Moment bounds for a linear trimer of e_g ions with four electrons

The cluster has six orbitals and four electrons, with model parameters in eV:
- ions A, B and C: orbitals z² and x²−y² at ε = 0; U = 2, J = 0.3
Each atom has Σ εᵢnᵢ + U Σ nᵢ↑nᵢ↓, plus Kanamori's (U − 5J/2)nᵢnⱼ − 2J Sᵢ·Sⱼ + J(c†ᵢ↑c†ᵢ↓cⱼ↓cⱼ↑ + h.c.) for each pair of its orbitals. The hopping −t Σσ (c†ᵢσ cⱼσ + h.c.) has t = 0.6 for A(z²)–B(z²) and B(z²)–C(z²); t = 0.15 for A(x²−y²)–B(x²−y²) and B(x²−y²)–C(x²−y²).

E(S) is this finite model's lowest energy with total spin S, measured from 1.1 eV, the rounded minimum without hopping. Do high-degree operators on single atoms or bilinears between atoms give the better lower bound?

Bounds are rounded outwards (lower ones down, upper ones up). Gaps and percentages come from the printed numbers, and those marked ≤ are rounded up.

Writing n(s) for n electrons with spin s, the interacting atoms have these lowest energies at and near their fillings:
- A, B and C: 0(0) at 0; 1(1/2) at 0; 2(0) at 1.7; 2(1) at 1.1; 3(1/2) at 4.5

Without hopping, a lowest state has 1(1/2) on A, 1(1/2) on B and 2(1) on C, at 1.1. With it, numerical eigenvectors give E(0) ≤ −1.2461, E(1) ≤ −1.2186 and E(2) ≤ −0.8485. For certified lower bounds we minimize ⟨H⟩ over symmetric moments that make ⟨X†Y⟩ positive semidefinite for X and Y in one list for the whole cluster, in a state annihilated by Σnᵢ − 4, by the total Sᶻ − S and S⁺, and by operators that lead to an impossible sector. The list always has 1, c, c† and the bilinears within each atom.

One route adds the bilinears between atoms, which gives the D, Q and G conditions. The other makes each interacting atom's density matrix positive, and adds the spin-½ parts of its cubic operators c†cc and quintic ones c†c†ccc, with adjoints, in which just one orbital, a hopping one, appears an odd number of times. For example, with A's orbitals numbered in order, the commutator of c₁↑ with that atom's energy is 2n₁↓c₁↑ + 1.1n₂↑c₁↑ + 1.4n₂↓c₁↑ − 0.3S⁻₂c₁↓ + 0.3c†₁↓c₂↓c₂↑. Spin dressing adds Sᶻc↑ + S⁻c↓, with an ion's spin and another atom's hopping electron.

constraints | moments for each S | seconds | E(0) ≥ | E(1) ≥ | E(2) ≥ | gap/|E(0)|
atomic density matrices | 57, 114, 114 | 0.3 | −2.122 | −1.910 | −1.061 | 70%
those + cubic | 133, 266, 266 | 0.5 | −1.471 | −1.371 | −0.8709 | 18%
those + cubic + quintic | 305, 610, 610 | 2.5 | −1.421 | −1.330 | −0.8709 | 14%
DQG | 117, 274, 274 | 0.5 | −1.394 | −1.3054 | −0.8486 | 12%
DQG + atomic density matrices | 123, 284, 284 | 0.5 | −1.388 | −1.2993 | −0.8486 | 11%
both routes | 347, 732, 732 | 4.2 | −1.349 | −1.2691 | −0.8486 | 8.3%
both + spin dressing | 437, 930, 930 | 7.4 | −1.3222 | −1.2541 | −0.8486 | 6.1%

For the singlet, which hopping takes down to −1.25 eV, the two routes do about equally well. The trial states put the triplet 27.5 meV above the singlet, but the best bracket on E(1) is 35.5 meV wide, so the table doesn't prove that order. These are some uncertified optimal moments for S = 0, each rounded on its own, where a hop is Σσ (c†c + h.c.).

mean of | first row | with cubic | DQG | last row | trial state, symmetrized
electrons in A(z²) | 0.500 | 0.797 | 0.612 | 0.619 | 0.534
electrons in A(x²−y²) | 0.500 | 0.472 | 0.728 | 0.700 | 0.816
electrons in B(z²) | 1.000 | 0.786 | 0.855 | 0.867 | 0.928
electrons in B(x²−y²) | 1.000 | 0.676 | 0.463 | 0.496 | 0.373
spin squared on A | 0.750 | 0.972 | 1.104 | 1.038 | 1.083
spin squared on B | 2.000 | 1.106 | 0.911 | 0.892 | 0.763
hop A(z²)–B(z²) | 1.414 | 1.200 | 1.110 | 1.192 | 1.218
hop A(x²−y²)–B(x²−y²) | 1.414 | 0.952 | 0.713 | 0.810 | 0.726
spin product of A and B | −1.000 | −0.553 | −0.455 | −0.446 | −0.381

Scaling every hopping changes the comparison as follows.

S | factor | E(S) ≤ | with cubic | gap | DQG | gap
0 | 0.25 | −0.1615 | −0.326 | 102% | −0.475 | 194%
0 | 0.5 | −0.4648 | −0.678 | 46% | −0.711 | 53%
0 | 2 | −3.0364 | −3.311 | 9.0% | −3.1084 | 2.4%
0 | 4 | −6.9330 | −7.229 | 4.3% | −6.9621 | 0.42%
1 | 0.25 | −0.1926 | −0.314 | 63% | −0.456 | 137%
1 | 0.5 | −0.4653 | −0.646 | 39% | −0.663 | 42%
1 | 2 | −2.9503 | −3.075 | 4.2% | −2.9749 | 0.83%
1 | 4 | −6.6293 | −6.742 | 1.7% | −6.6360 | 0.10%
2 | 0.25 | −0.21213 | −0.2133 | 0.55% | −0.21214 | ≤0.01%
2 | 0.5 | −0.42426 | −0.4288 | 1.1% | −0.42427 | ≤0.01%
2 | 2 | −1.80350 | −1.8362 | 1.8% | −1.80351 | ≤0.01%
2 | 4 | −3.88007 | −3.8965 | 0.42% | −3.88008 | ≤0.01%